Closed walks for free fermions on a star with five arms

Each site has one fermion mode, and the number of particles is free. Enclose the lowest eigenvalue E₀ of
  (a) H = (−c₁†c₂ − c₁†c₃ − c₁†c₄ − c₁†c₅ − c₁†c₆ + h.c.) + 2c₁†c₁ + 2c₂†c₂ + 2c₃†c₃ + 2c₄†c₄ + 2c₅†c₅ + 2c₆†c₆
  (b) H = (−c₁†c₂ − c₁†c₃ − c₁†c₄ − c₁†c₅ − c₁†c₆ + h.c.) + c₁†c₁ + 2c₂†c₂ + 2c₃†c₃ + 2c₄†c₄ + 2c₅†c₅ + 2c₆†c₆
  (c) H = (−c₁†c₂ − c₁†c₃ − c₁†c₄ − c₁†c₅ − c₁†c₆ + h.c.) − c₁†c₁ + c₂†c₂ + c₃†c₃ + c₄†c₄ + c₅†c₅ + c₆†c₆
  (d) H = (−c₁†c₂ − c₁†c₃ − c₁†c₄ − c₁†c₅ − c₁†c₆ + h.c.) + 2c₂†c₂ + 2c₃†c₃ + 2c₄†c₄ + 2c₅†c₅ + 2c₆†c₆

Bounds, including intermediate ones, are rounded outwards (lower ones down, upper ones up). Percentages come from the rounded numbers as printed.

(a) Let T be the one-particle matrix. Filling its negative levels gives E₀ = (tr T − S)/2, with S = tr |T|. S is bounded through the traces of powers of T, which are sums over closed walks. Here tr T = 12. Applied to each site's unit vector, T, T² and T³ give
  site 1: (2, −1, −1, −1, −1, −1), (9, −4, −4, −4, −4, −4), (38, −17, −17, −17, −17, −17)
  site 2 (and 3, 4, 5, 6, in another order): (−1, 2, 0, 0, 0, 0), (−4, 5, 1, 1, 1, 1), (−17, 14, 6, 6, 6, 6)
Their squared norms add up to tr T² = 9 + 5·5 = 34, tr T⁴ = 161 + 5·45 = 386 and tr T⁶ = 2889 + 5·629 = 6034. By Hölder's inequality, √((tr T²)³/tr T⁴) ≤ S ≤ √(n tr T²) for n sites. That is √(34³/386) ≤ S ≤ √(6·34), or 10.0907 ≤ S ≤ 14.2829.

By the rows' sums of absolute values, every level has a size x between 0 and 7. Sum over the levels a polynomial that is nonnegative there, and whose only odd power is x:
  (x − 2)²(7 − x)(x + 11) = −x⁴ + 89x² − 324x + 308, so S ≤ (−386 + 89·34 + 308·6)/324 = 374/27 ≤ 13.8519
  (x² − 6x + 7)²(x² + 12x + 43) = x⁶ − 51x⁴ + 1191x² − 3024x + 2107, so S ≤ (6034 − 51·386 + 1191·34 + 2107·6)/3024 = 9871/756 ≤ 13.0569
  x(x − 3)²(7 − x)(13x² + 169x + 600) = −13x⁶ + 934x⁴ − 19953x² + 37800x, so S ≥ (13·6034 − 934·386 + 19953·34)/37800 = 9908/945 ≥ 10.4846
Finally, E₀ = (12 − S)/2.

Hence −0.5285 ≤ E₀ ≤ 0.7577, a gap of 25% of the upper bound's depth below the spectrum's mean (at 6). Numerically (uncertified) E₀ ≈ −0.2361, so the upper bound has 77% of the slack.

(b) Here tr T = 11. Applied to each site's unit vector, T, T² and T³ give
  site 1: (1, −1, −1, −1, −1, −1), (6, −3, −3, −3, −3, −3), (21, −12, −12, −12, −12, −12)
  site 2 (and 3, 4, 5, 6): (−1, 2, 0, 0, 0, 0), (−3, 5, 1, 1, 1, 1), (−12, 13, 5, 5, 5, 5)
So tr T² = 6 + 5·5 = 31, tr T⁴ = 81 + 5·38 = 271 and tr T⁶ = 1161 + 5·413 = 3226. By Hölder's inequality, √(31³/271) ≤ S ≤ √(6·31), or 10.4847 ≤ S ≤ 13.6382.

Now x ≤ 6:
  (x − 2)²(6 − x)(x + 10) = −x⁴ + 72x² − 256x + 240, so S ≤ (−271 + 72·31 + 240·6)/256 = 3401/256 ≤ 13.2852
  (x² − 6x + 8)²(x² + 12x + 44) = x⁶ − 48x⁴ + 1200x² − 3456x + 2816, so S ≤ (3226 − 48·271 + 1200·31 + 2816·6)/3456 ≤ 12.8224
  x(x − 3)²(6 − x)(2x² + 24x + 81) = −2x⁶ + 117x⁴ − 2349x² + 4374x, so S ≥ (2·3226 − 117·271 + 2349·31)/4374 ≥ 10.8742
Finally, E₀ = (11 − S)/2.

Hence −0.9112 ≤ E₀ ≤ 0.0629, a gap of 18% of the upper bound's depth below the spectrum's mean (at 11/2). Numerically E₀ ≈ −0.7913, so the upper bound has 88% of the slack.

(c) Here tr T = 4. Applied to each site's unit vector, T, T² and T³ give
  site 1: (−1, −1, −1, −1, −1, −1), (6, 0, 0, 0, 0, 0), (−6, −6, −6, −6, −6, −6)
  site 2 (and 3, 4, 5, 6): (−1, 1, 0, 0, 0, 0), (0, 2, 1, 1, 1, 1), (−6, 2, 1, 1, 1, 1)
So tr T² = 6 + 5·2 = 16, tr T⁴ = 36 + 5·8 = 76 and tr T⁶ = 216 + 5·44 = 436. By Hölder's inequality, √(16³/76) ≤ S ≤ √(6·16), or 7.3413 ≤ S ≤ 9.7980.

Now x ≤ 6:
  (2x − 3)²(6 − x)(x + 9) = −4x⁴ + 243x² − 675x + 486, so S ≤ (−4·76 + 243·16 + 486·6)/675 = 260/27 ≤ 9.6297
  (x² − 4x + 3)²(x² + 8x + 19) = x⁶ − 23x⁴ + 235x² − 384x + 171, so S ≤ (436 − 23·76 + 235·16 + 171·6)/384 = 579/64 ≤ 9.0469
  x(x − 2)²(6 − x)(5x² + 50x + 128) = −5x⁶ + 232x⁴ − 2384x² + 3072x, so S ≥ (5·436 − 232·76 + 2384·16)/3072 = 1891/256 ≥ 7.3867
Finally, E₀ = (4 − S)/2.

Hence −2.5235 ≤ E₀ ≤ −1.6933, a gap of 22% of the upper bound's depth below the spectrum's mean (at 2). Numerically E₀ ≈ −2.4495, so the upper bound has 91% of the slack.

(d) Here tr T = 10. Applied to each site's unit vector, T, T² and T³ give
  site 1: (0, −1, −1, −1, −1, −1), (5, −2, −2, −2, −2, −2), (10, −9, −9, −9, −9, −9)
  site 2 (and 3, 4, 5, 6): (−1, 2, 0, 0, 0, 0), (−2, 5, 1, 1, 1, 1), (−9, 12, 4, 4, 4, 4)
So tr T² = 5 + 5·5 = 30, tr T⁴ = 45 + 5·33 = 210 and tr T⁶ = 505 + 5·289 = 1950. By Hölder's inequality, √(30³/210) ≤ S ≤ √(6·30), or 11.3389 ≤ S ≤ 13.4165.

Now x ≤ 5:
  (x − 2)²(5 − x)(x + 9) = −x⁴ + 57x² − 196x + 180, so S ≤ (−210 + 57·30 + 180·6)/196 = 645/49 ≤ 13.1633
  (x² − 5x + 6)²(x² + 10x + 31) = x⁶ − 32x⁴ + 583x² − 1500x + 1116, so S ≤ (1950 − 32·210 + 583·30 + 1116·6)/1500 = 12.944
  x(2x − 5)²(5 − x)(8x² + 80x + 225) = −32x⁶ + 1300x⁴ − 18125x² + 28125x, so S ≥ (32·1950 − 1300·210 + 18125·30)/28125 = 4442/375 ≥ 11.8453
Finally, E₀ = (10 − S)/2.

Hence −1.472 ≤ E₀ ≤ −0.9226, a gap of 9.3% of the upper bound's depth below the spectrum's mean (at 5). Numerically E₀ ≈ −1.4495, so the upper bound has 96% of the slack.